Quantum Max Cut on a graph with 7 vertices and 12 edges

On 7 qubits, hᵢⱼ = (1 − SWAPᵢⱼ)/2 projects on a singlet. Bound the top eigenvalue λ of Σ hᵢⱼ over the 12 edges 1–2, 1–3, 2–3, 2–4, 2–7, 3–4, 3–7, 4–5, 4–6, 5–6, 5–7, 6–7.

Bounds are rounded outwards (lower ones down, upper ones up). Percentages come from the printed bounds, and the share of λ that the matching achieves is rounded down.

Any state's score bounds λ from below. A maximum cut, {1,4,7} | {2,3,5,6}, misses 2–3, 5–6, and scores 10/2 as a product state. Singlets on the matching 1–3, 4–6, 5–7 leave 1/4 on the other edges, and score 3 + 9/4 = 5.25.

From above, a star of d edges has Σh ≤ (d+1)/2, so the positive parts of 2⟨h⟩ − 1 form a fractional matching. Its dual, yᵢ + yⱼ ≥ 1 with y = 1/2 on every vertex, gives λ ≤ (12 + 3.5)/2 = 7.75.

Squares of Hermitian operators are nonnegative, and expand by h² = h and {hᵢⱼ, hᵢₖ} = (hᵢⱼ + hᵢₖ − hⱼₖ)/2. Images are under the 8 symmetries generated by (5 6), (4 7) and (2 3).
  (7 − 4(h₁₂ + h₂₃) − 3(h₂₄ + h₂₇))² = 49 − 20(h₁₂ + h₂₃) − 16.5(h₂₄ + h₂₇) − 8h₁₃ − 6(h₁₄ + h₁₇ + h₃₄ + h₃₇) − 4.5h₄₇, weight 6, 2 images
  (6 − 2(h₂₄ + h₃₄) − 3(h₄₅ + h₄₆))² = 36 − 12(h₂₄ + h₃₄) − 16.5(h₄₅ + h₄₆) − 2h₂₃ − 3(h₂₅ + h₂₆ + h₃₅ + h₃₆) − 4.5h₅₆, weight 11, 2 images
  (3 − 2(h₁₂ + h₁₃ + h₂₃))² = 9 − 6(h₁₂ + h₁₃ + h₂₃), weight 16
  (3 − 2(h₄₅ + h₄₆ + h₅₆))² = 9 − 6(h₄₅ + h₄₆ + h₅₆), weight 14, 2 images
The weighted sum is ≥ 0, with constant 2×6×49 + 2×11×36 + 16×9 + 2×14×9 = 1776. Dropping non-edges, each coefficient of −h should reach 267:
  1–2, 1–3: 6×20 + 6×8 + 16×6 = 264, short by 3 each
  2–3: 2×6×20 + 2×11×2 + 16×6 = 380
  2–4, 2–7, 3–4, 3–7: 6×16.5 + 6×6 + 11×12 = 267
  4–5, 4–6, 5–7, 6–7: 11×16.5 + 14×6 = 265.5, short by 1.5 each
  5–6: 2×11×4.5 + 2×14×6 = 267
Since h ≤ 1, λ ≤ (1776 + 12)/267 < 6.6967.

Diagonalization certifies 6.38294 ≤ λ ≤ 6.38295. Measured from the lower end, the stars are 21% off and these squares 4.9%. At level k of a hierarchy, a semidefinite program finds the best sum of squares of degree-k polynomials in Paulis or swaps:
  Pauli level 1 (9 moments): λ ≤ 9.0001, 41% off
  swap level 1 (36 moments): λ ≤ 6.4455, 0.98% off
  Pauli level 2 (36 moments): λ ≤ 6.3969, 0.22% off
  swap level 2 (59 moments, 0.3 s): λ ≤ 6.38295, <0.001% off

Uncertified ⟨h⟩ at swap level 1 (in brackets, the top eigenstate), for one edge of each symmetry class: 0.73 (0.72) on 1–2, 0.00 (0.00) on 2–3, 0.60 (0.59) on 2–4, 0.60 (0.64) on 4–5, 0.17 (0.00) on 5–6. The relaxation puts 7.598 on the 21 pairs within {1…7}, where a total spin ≥ 1/2 allows (7 − 1)(7 + 3)/8 = 7.5. That constraint alone gives 6.4029, closing 68% of the gap.

Total spin 7/2 scores 0. For each lower total spin S, the top eigenvalue, and its bound from swap level 1 with ⟨hS²⟩ = S(S+1)⟨h⟩ imposed:
  S = 5/2, irrep [6,1], dimension 7 − 1 = 6: x/2 ≈ 3.162, where x³ − 11x² + 34x − 28 = 0; bound 3.162
  S = 3/2, irrep [5,2], dimension 21 − 7 = 14: 5.305; bound 5.310
  S = 1/2, irrep [4,3], dimension 35 − 21 = 14: x/2 ≈ 6.383, where x⁴ − 34x³ + 415x² − 2146x + 3940 = 0; bound 6.390
Only S = 1/2 has a bound reaching λ.

By the printed squares alone, the matching achieves 5.25/6.6967 ≥ 78.3% of λ.